Classical Heisenberg spins on the diamond lattice, with J₁, J₂, J₃ and J₅

The infinite diamond lattice has sites (0,0,0), (1,1,1), repeated with periods (2,2,0), (2,0,2) and (0,2,2), with metric R² = x² + y² + z². Each site has a classical unit vector S in three dimensions, and H = Σ J Sᵢ·Sⱼ, counting each pair once, with couplings labelled by symmetry class.

class | R² | example | pairs per site
1 | 3 | (0,0,0) to (1,1,1) | 2
2 | 8 | (0,0,0) to (2,2,0) | 6
3 | 11 | (0,0,0) to (−3,1,1) | 6
5 | 19 | (0,0,0) to (3,3,1) | 6

Bound the ground-state energy per site, E₀, for (J₁, J₂, J₃, J₅) = (−3, 1, −1, 1), (8, −5, 4, −1), (−10, 4, 5, 2) and (−3, 1, 1, 1).

Decimal bounds are rounded outwards (lower ones down, upper ones up). Gaps come from the printed bounds.

The Luttinger–Tisza method relaxes |S| = 1 on every site to ⟨|S|²⟩ = 1 on average. The energy is then a quadratic form in Fourier modes, so E₀ ≥ min λ(k), where λ is the lowest eigenvalue of Λ = ½ Σ J e^(ik·r), summed over the separations r from one sublattice to another. Here k·r = ux + vy + wz, and the sublattices are those of (0,0,0) and (1,1,1). The nonzero upper entries are
Λ₁₁ = Λ₂₂ = 2J₂(cos 2u cos 2v + cos 2u cos 2w + cos 2v cos 2w)
Λ₁₂ = 2J₁(cos u cos v cos w − i sin u sin v sin w) + 2J₃(cos 3u cos v cos w + i sin 3u sin v sin w + cos u cos 3v cos w + i sin u sin 3v sin w + cos u cos v cos 3w + i sin u sin v sin 3w) + 2J₅(cos 3u cos 3v cos w − i sin 3u sin 3v sin w + cos 3u cos v cos 3w − i sin 3u sin v sin 3w + cos u cos 3v cos 3w − i sin u sin 3v sin 3w)

Symmetric points of the zone, with some exact eigenvalues, are:
k₁ = (0°, 0°, 0°): 6J₂ − 2J₁ − 6J₃ − 6J₅, 2J₁ + 6J₂ + 6J₃ + 6J₅
k₂ = (90°, 0°, 0°): −2J₂ (×2)
k₃ = (90°, 45°, 0°): −2J₂ (×2)
k₄ = (45°, 45°, 45°): 3J₃ − J₁ − 3J₅, J₁ − 3J₃ + 3J₅

For (−3, 1, −1, 1), in terms of each class's mean C = ⟨Sᵢ·Sⱼ⟩, the energy per site is E = −6C₁ + 6C₂ − 6C₃ + 6C₅ ≥ −24. A squared sum of the spins a, b, c, … of a cluster is never negative, and averaging it over the cluster's symmetry images constrains these means. Brackets give the classes of its pairs. Elaborate squares can do better than simple ones, but are listed only where they match the best bound from λ.
On the octahedron a (1,−1,−1), b (2,−2,0), c (0,0,0), d (3,−1,1), e (1,1,1), f (2,0,2) [ab, ac, bd, ce, df, ef in class 1; ad, ae, bc, bf, cf, de in 2; af, be, cd in 3], ⟨|a − b − c + d + e − f|²⟩ = 6 − 12C₁ + 12C₂ − 6C₃, so L₁ = 1 − 2C₁ + 2C₂ − C₃ ≥ 0.
On the 7-site cluster a (1,−1,−1), b (3,1,−1), c (0,0,0), d (2,2,0), e (3,−1,1), f (2,0,2), g (0,2,2) [ac, bd, ef in 1; ab, ae, be, cd, cf, cg, df, dg, fg in 2; ad, af, bc, bf, ce, de in 3; ag, bg, eg in 5], ⟨|2a + 2b − c − d + 2e − f + 3g|²⟩ = 24 − 12C₁ + 12C₂ − 24C₃ + 36C₅, so L₂ = 2 − C₁ + C₂ − 2C₃ + 3C₅ ≥ 0. So E + 6 = 2L₁ + 2L₂ ≥ 0.
In floating point, λ = 0, −2, −2, −3 at the symmetric points. The least found is −6, at k = (60°, 0°, 0°).
Coplanar spins at azimuth k·r + φ on the site at r (one φ for each sublattice), with k = (60°, 0°, 0°), φ = (0°, 0°), all at polar angle 90° (as whenever none is given), have C = (1/2, 0, 0, −1/2) and E = −6. So E₀ = −6. Relative to the size of the upper bound, the gaps were 300% (bonds) and 0 (squares). The lower bound used only ⟨|S|²⟩ = 1, so it holds for every mode. The uniform mode has eigenvalue 0, so at magnetization M, E ≥ −6 + 6M², and a field h ≥ 12, which adds −hM, saturates the spins.

For (8, −5, 4, −1), E = 16C₁ − 30C₂ + 24C₃ − 6C₅ ≥ −76.
On (0,0,0), (2,2,0), (−1,1,3) [ab in 2; ac in 3; bc in 5], ⟨|2a − b + c|²⟩ = 6 − 4C₂ + 4C₃ − 2C₅, so L₃ = 3 − 2C₂ + 2C₃ − C₅ ≥ 0. So E + 64 = 6L₃ + 16(1 + C₁) + 18(1 − C₂) + 12(1 + C₃) ≥ 0.
Here λ = −64, 10, 10, −7 at the symmetric points. The least found is −64, at k₁.
Collinear spins with k = (0°, 0°, 0°), φ = (0°, 180°) have C = (−1, 1, −1, −1) and E = −64. So E₀ = −64. The gaps were 19% (bonds) and 0 (squares).

For (−10, 4, 5, 2), E = −20C₁ + 24C₂ + 30C₃ + 12C₅ ≥ −86.
On a (0,0,0), b (2,2,0), c (1,1,1), d (−1,3,1), e (2,0,2), f (−1,1,3) [ac, bc, ce in 1; ab, ae, be, cd, cf, df in 2; ad, af, bd, ef in 3; bf, de in 5], ⟨|a + b − c + d + e + f|²⟩ = 6 − 6C₁ + 4C₂ + 8C₃ + 4C₅, so L₄ = 3 − 3C₁ + 2C₂ + 4C₃ + 2C₅ ≥ 0.
On the centred tetrahedron a (0,0,0), b (2,2,0), c (1,1,1), d (2,0,2), e (0,2,2) [ac, bc, cd, ce in 1; ab, ad, ae, bd, be, de in 2], ⟨|a + b − 2c + d + e|²⟩ = 8 − 16C₁ + 12C₂, so L₅ = 2 − 4C₁ + 3C₂ ≥ 0.
On the tetrahedron a (3,1,−1), b (2,−2,0), c (0,0,0), d (2,0,2) [bc, bd, cd in 2; ab, ac, ad in 3], L₆ = ⟨|2a + b + c + d|²⟩ = 7 + 6C₂ + 12C₃ ≥ 0.
On the octahedron a (3,1,−1), b (1,3,−1), c (0,0,0), d (3,3,1), e (2,0,2), f (0,2,2) [ab, ad, bd, ce, cf, ef in 2; ac, ae, bc, bf, de, df in 3; af, be, cd in 5], ⟨|a + b + c + d + e + f|²⟩ = 6 + 12C₂ + 12C₃ + 6C₅, so L₇ = 1 + 2C₂ + 2C₃ + C₅ ≥ 0. So E + 795/34 = (72/17)L₄ + (31/17)L₅ + (1/2)L₆ + (60/17)L₇ ≥ 0.
Here λ = 2, −8, −8, −19 at the symmetric points. The least found is −20.4035, at k = (56.3°, 56.3°, 22.4°). A grid of N steps along each reciprocal period misses at most B(2π/N)²/8, where B sums bounds on Λ's second derivatives in those phases. With B = 1215/8, the grids N = 8, 64, 8192 (refined only where needed, in interval arithmetic) have the least λ = −20.2635, −20.4035, −20.4035, and so prove E₀ ≥ −32.0, −20.59, −20.4036, in 20 s.
Coplanar spins with k = (56.3°, 56.3°, 22.4°), φ = (0°, 42.5°) have C = (0.38804, −0.13256, −0.38928, 0.18477) and E ≤ −20.4034. So −20.4036 ≤ E₀ ≤ −20.4034. The gaps were 321% (bonds), 15% (squares) and 0.00098% (Luttinger–Tisza, all from the grid and rounding).

For (−3, 1, 1, 1), E = −6C₁ + 6C₂ + 6C₃ + 6C₅ ≥ −24.
On the tetrahedron a (0,0,0), b (−2,2,0), c (−2,0,2), d (1,3,3) [ab, ac, bc in 2; ad, bd, cd in 5], L₈ = ⟨|a + b + c + 2d|²⟩ = 7 + 6C₂ + 12C₅ ≥ 0. So E + 479/68 = (24/17)L₄ + (15/34)L₅ + (3/17)L₇ + (1/4)L₈ ≥ 0.
Here λ = 0, −2, −2, −3 at the symmetric points. The least found is −6.3840, at k = (66.4°, 0°, 0°). With B = 369/8, the grids N = 8, 64, 8192 have the least λ = −6.3717, −6.3802, −6.3840, and so prove E₀ ≥ −10.0, −6.436, −6.3841, in 2 s.
Coplanar spins with k = (66.4°, 0°, 0°), φ = (0°, 0°) have C = (0.40035, −0.11963, −0.04789, −0.49613) and E ≤ −6.3840. So −6.3841 ≤ E₀ ≤ −6.3840. The gaps were 276% (bonds), 10% (squares) and 0.0016% (Luttinger–Tisza, all from the grid and rounding).